A Delsarte–Yudin test of orthogonal simplices with 6 and 8 vertices as a ground state of −ln r on S¹¹

N = 14 classical particles lie on the unit sphere in ℝ¹², and r is the chord between two. The energy E sums −ln r over all 91 pairs, and E₀ is its minimum. The candidate is the vertices of regular simplices of 6 and 8 points, centred at 0 in mutually orthogonal subspaces.

Bounds are rounded outwards (lower ones down, upper ones up). Unlike other decimals, differences from a bound (also as percentages) use its printed value, and shares of the slack are rounded so that they add up.

The simplices contain 15 pairs with inner product −1/5 and 28 pairs with inner product −1/7, and the other 48 pairs are orthogonal.

With t = x·y = 1 − r²/2, a pair has f(t) = −½ ln(2 − 2t). The zonal polynomials of S¹¹ are P₁ = t, P₂ = (12t² − 1)/11, P₃ = (14t³ − 3t)/11, P₄ = (224t⁴ − 84t² + 3)/143, P₅ = (288t⁵ − 160t³ + 15t)/143, … Decimals are calculated from unrounded values, and then rounded.
t | partners n (mean) | f | P₂ | P₃ | P₄ | P₅
−1/5 | 15/7 | −0.4377344 | −13/275 | 61/1375 | −1/89375 | −5663/446875
−1/7 | 4 | −0.4133393 | −37/539 | 19/539 | 43/4459 | −0.011843
0 | 48/7 | −0.3465736 | −1/11 | 0 | 3/143 | 0
So E/N = ½ Σ n f = −2.483932. The candidate's structure factors S_k = 1 + Σ n P_k are S₁ = 0, S₂ = 2/2695, S₃ = 16656/13475, S₄ = 1.1824, S₅ = 0.92547, so it's a 1-design. Any configuration's S_k are sums of squares, and for h = Σ c_k P_k,
2E/N = 14c₀ − h(1) + Σ n (f − h) + Σ_(k≥1) c_k S_k.
A bound needs h ≤ f and c₁, c₂, … ≥ 0.

Interpolating f at its own −1/5, −1/5, −1/7, −1/7, 0, 0 gives Newton coefficients −0.4377344, 0.4166667, 0.1793272, 0.1037556, 0.07529734, 0.05894559, and h = −0.3236772 + 0.5394513 P₁ + 0.2689082 P₂ + 0.1559117 P₃ + 0.07387301 P₄ + 0.02926812 P₅. It proves E₀/N ≥ −2.6377, and misses the candidate by (c₂S₂ + c₃S₃ + c₄S₄ + c₅S₅)/2 ≈ 0.154.

In an ideal 2-design, the 13 partners would have Σt = −1, Σt² = 1/6. Radau quadrature puts them at −1 and the root of 72t + 5, with weights 0.1, 12.9. The divided differences of f at −1, −5/72, −5/72 are
order 0: −0.6931472, −0.3801432, −0.3801432
order 1: 0.3363624, 0.4675325
order 2: 0.1409588
Newton's products expand as
t + 1 = 1 + P₁
(t + 1)(t + 5/72) = 11/72 + (77/72) P₁ + (11/12) P₂
So h = −0.3352494 + 0.4871101 P₁ + 0.1292123 P₂. The slack f − h = (t + 1)(t + 5/72)² f⁽³⁾(ξ)/6 is nonnegative, like every derivative of f. Hence E₀/N ≥ (14c₀ − h(1))/2 ≈ (14 × (−0.3352494) − 0.281073)/2, and
−2.48729 ≤ E₀/N ≤ −2.48393.

These bounds differ by 0.00336, which is 0.87% of the 0.386 saved over random positions. Of the slack, 33.4% comes from t = −1/5, 21.9% from t = −1/7, 43.2% from t = 0 and 1.5% from S₂. The candidate is not a ground state: numerical descent reaches a verified E/N ≤ −2.483954, which is below the candidate's E/N by 2.2×10⁻⁵, or 0.65% of the gap. So −2.48729 ≤ E₀/N ≤ −2.483954.

Lower degrees give −2.4936 (degree 1, contacts at −0.077).